Two bosons and an impurity in a one-dimensional trap

Two identical bosons A of mass 4 and an atom B of mass 1 move on a continuous line, each in a harmonic trap with ħ = ω = 1. Pairs repel by gδ(x − x′), with g(AA) = 2 and g(AB) = 2. E is the second level of even parity of the internal motion, without the centre of mass's ½.

Bounds are rounded outwards (lower ones down, upper ones up). Gaps come from the printed numbers.

In mass-scaled coordinates this is a plane oscillator, where a pair of reduced mass μ makes a δ line of strength γ = g√μ: 2√2 = 2.8284 for AA and 2√(4/5) = 1.7889 for AB. Each ordering fills a wedge of angle φ, with cos²φ = 2 × (4/5)/4² = 1/10 (71.57°) for AAB and cos²φ = (4/5) × (4/5)/1² = 16/25 (36.87°) for ABA. Free levels are 1, 3, 3, 5, 5, 5, 7, 7, …, and hard cores on all three pairs give 3 + 180°/71.57° in AAB, so 3 ≤ E ≤ 5.516.

In the free states with (2, 0) and (0, 2) quanta along and across AA, √π V = 2.8284 × [[1, 0], [0, 1/2]] + 2 × 1.7889 × [[83/200, 27/200], [27/200, 163/200]] ≈ [[4.313, 0.483], [0.483, 4.330]], with eigenvalues 3.838 and 4.805, so first order estimates 3 + 3.838/√π = 5.165.

Weinstein weakens each line by letting it act on only n Hermite modes. With G their free resolvent, each negative eigenvalue of 1/γ + G(ε) is a level lifted above ε. Take ε = 3.37 and the mode exp(−x²/2), which leaves 2.87 for the motion across. On one line G = Γ(−1.185)/2Γ(−0.685) = −0.63092. Between lines √π G = Σⱼ C(2j, j) 4⁻ʲ cos²ʲφ/(2j + 1 − ε):
AA and AB: −1/2.37 − (1/20)/0.37 + (3/800)/1.63 + (1/3200)/3.63 + 2.73×10⁻⁵/5.63 + …, so the whole series gives G = −0.31295
AB and the other AB: −1/2.37 − (8/25)/0.37 + (96/625)/1.63 + (256/3125)/3.63 + 0.0459/5.63 + …, so G = −0.65170.
On AA and the normalized sum of the AB modes (whose coupling to AA gains √2), 1/γ + G = [[0.35355 − 0.63092, −0.44258], [−0.44258, 0.55902 − 0.63092 − 0.65170]], with eigenvalues −0.996 and −0.0048. Of three free levels under 3.37, one can stay, so E ≥ 3.37. At 3.42, [[−0.176, −0.423], [−0.423, −0.558]] lifts one of three, too few.

Rayleigh–Ritz with polynomials in each wedge's polar coordinates gives upper bounds. Gaps are relative to the shift from 3, about 1.26.
n | trial functions | lower | upper | gap | time
1 | hard cores | 3.37 | 5.52 | 171% | 80 ms
2 | 15 | 4.14 | 4.38 | 19% | 90 ms
4 | 45 | 4.2605 | 4.2628 | 0.18% | 0.099 s
8 | 91 | 4.26225 | 4.26269 | 0.035% | 0.14 s
16 | 191 | 4.26256 | 4.26269 | 0.010% | 0.26 s
32 | 305 | 4.262651 | 4.262689 | 0.0030% | 0.71 s
So 4.262651 ≤ E ≤ 4.262689. Eight modes give 3.719 without AA (whose trial ⟨V⟩ is 0.163) and 3.541 without AB (whose trial ⟨V⟩ is 0.587).

The same methods enclose the other low levels of this symmetry.
level | free | bounds (lower at n = 8) | all cores hard
lowest | 1 | [2.6415, 2.6431] | 1 + 180°/71.57° ≈ 3.515 in AAB
third | 3 | [4.5053, 4.5096] | 1 + 180°/36.87° ≈ 5.882 in ABA
fourth | 5 | [5.578356, 5.578392] | 1 + 360°/71.57° ≈ 6.030 in AAB
fifth | 5 | [6.1647, 6.1661] | 5 + 180°/71.57° ≈ 7.515 in AAB
sixth | 5 | [6.3994, 6.4076] | 3 + 180°/36.87° ≈ 7.882 in ABA

Scaling all couplings:
g(AA), g(AB) | lower at n = 16 | upper
0.2, 0.2 | 3.2026527 | 3.2026529
1, 1 | 3.796423 | 3.796455
4, 4 | 4.79499 | 4.79522
20, 20 | 5.39577 | 5.39601